The magnetization curve of a spin-½ Heisenberg strip with four sites and one octagon per cell

Each cell n ∈ ℤ has spins aₙ, bₙ, cₙ and dₙ of length ½ (ħ = 1), and

H = H₀ − h Sᶻ_total, with H₀ = Σₙ [aₙ·bₙ + cₙ·dₙ + aₙ·aₙ₊₁ + dₙ·dₙ₊₁ + bₙ·cₙ].

Bound M, the ground state's Sᶻ per cell, for h ≥ 0.

Bounds on energies, M and h are rounded outwards (lower ones down, upper ones up). Widths come from the printed bounds.

Let e(h) be the ground-state energy per cell. At h = 1.5, the translates of

K = a₂·b₂ + c₂·d₂ + a₂·a₃ + d₁·d₂ + b₂·c₂ − 1.1 aᶻ₂ − 0.4 aᶻ₃ − 1.5 bᶻ₂ − 1.5 cᶻ₂ − 0.4 dᶻ₁ − 1.1 dᶻ₂

add up to H. The lowest sectors of K begin at −2.698 for total Sᶻ = 0 (20 states), −2.99903 for 1 (15), −2.438 for 2 (6) and −1.75 for 3 (1). So e(1.5) ≥ −3.000.

Below, L ≤ e comes in the same way from clusters of up to ten spins, with the best added operator that cancels between translates. These are separate certificates, which are not printed, and L(1.5) = −2.6 improves on the bound from K. A matrix-product state with ⟨H₀⟩ ≤ ε and magnetization m (both rounded safely) gives e ≤ U = ε − hm, rounded up. Reversing all spins shows that M ≥ 0 for h > 0. A ground state at h is a trial state at h′, so (h′ − h)M ≤ U(h) − L(h′), and the best h′ on each side gives the last column. A cluster certificate proves M = 2 for h > 2.708.

h | ε | m | U | L | proved M
0 | −1.9723 | 0 | −1.9723 | −2.054 | within ±0.24
0.25 | −1.9599 | 0.0586 | −1.9745 | −2.061 | 0 to 0.37
0.5 | −1.9014 | 0.2158 | −2.0093 | −2.091 | 0 to 0.53
0.75 | −1.8058 | 0.3688 | −2.0824 | −2.158 | 0.04 to 0.66
1 | −1.6857 | 0.5066 | −2.1923 | −2.273 | 0.20 to 0.82
1.25 | −1.5188 | 0.654 | −2.3363 | −2.41 | 0.35 to 1.06
1.5 | −1.2101 | 0.8775 | −2.5263 | −2.6 | 0.50 to 1.34
1.75 | −0.8499 | 1.0998 | −2.7745 | −2.887 | 0.72 to 1.46
2 | −0.5125 | 1.2801 | −3.0727 | −3.211 | 0.94 to 1.57
2.25 | −0.1688 | 1.4419 | −3.413 | −3.537 | 1.08 to 1.68
2.5 | 0.2992 | 1.6382 | −3.7963 | −3.864 | 1.21 to 1.82
2.75 | 1.25 | 2 | −4.25 | −4.25 | 2

The trial magnetization rises at every step of this grid until it saturates.

At h = 1.25, the rows 0.75 and 1.5 give (−2.158 + 2.3363)/0.5 ≤ M ≤ (−2.3363 + 2.6)/0.25. That interval depends on the cluster (a run of sites in the order a₁, b₁, c₁, d₁, a₂, …) as follows. The row d₁…a₃ beats the −3.000 of K on the same cluster, because K has only simple weights and no other added operator.

best of up to three clusters of each length, by the sum of both L | L(0.75) | L(1.5) | M(1.25) | width, as a part of saturation | time
d₁…a₃ | −2.508 | −2.999 | 0 to 2 | 100% | 0.2 s
c₁…a₃ | −2.477 | −2.954 | 0 to 2 | 100% | 0.3 s
a₁…d₂ | −2.436 | −2.912 | 0 to 2 | 100% | 0.3 s
a₁…a₃ | −2.301 | −2.749 | 0.07 to 1.66 | 80% | 2 s
first table (up to 10 spins) | −2.158 | −2.6 | 0.35 to 1.06 | 36% | 9 s

The rounded table can't prove an exactly flat plateau, but it limits how wide one can be. A state of magnetization M has ⟨H₀⟩ ≥ L + hM for every row of the first table. To be a ground state it must lie at or below every trial energy, which is possible only between the fields listed here for chosen values of M.

M | ⟨H₀⟩ ≥ | lowest h | highest h
0 | −2.054 | 0 | (−1.8058 + 2.054)/0.3688 ≤ 0.68
1 | −1.1 | (−1.1 + 1.5188)/(1 − 0.654) ≥ 1.21 | (−0.5125 + 1.1)/(1.2801 − 1) ≤ 2.10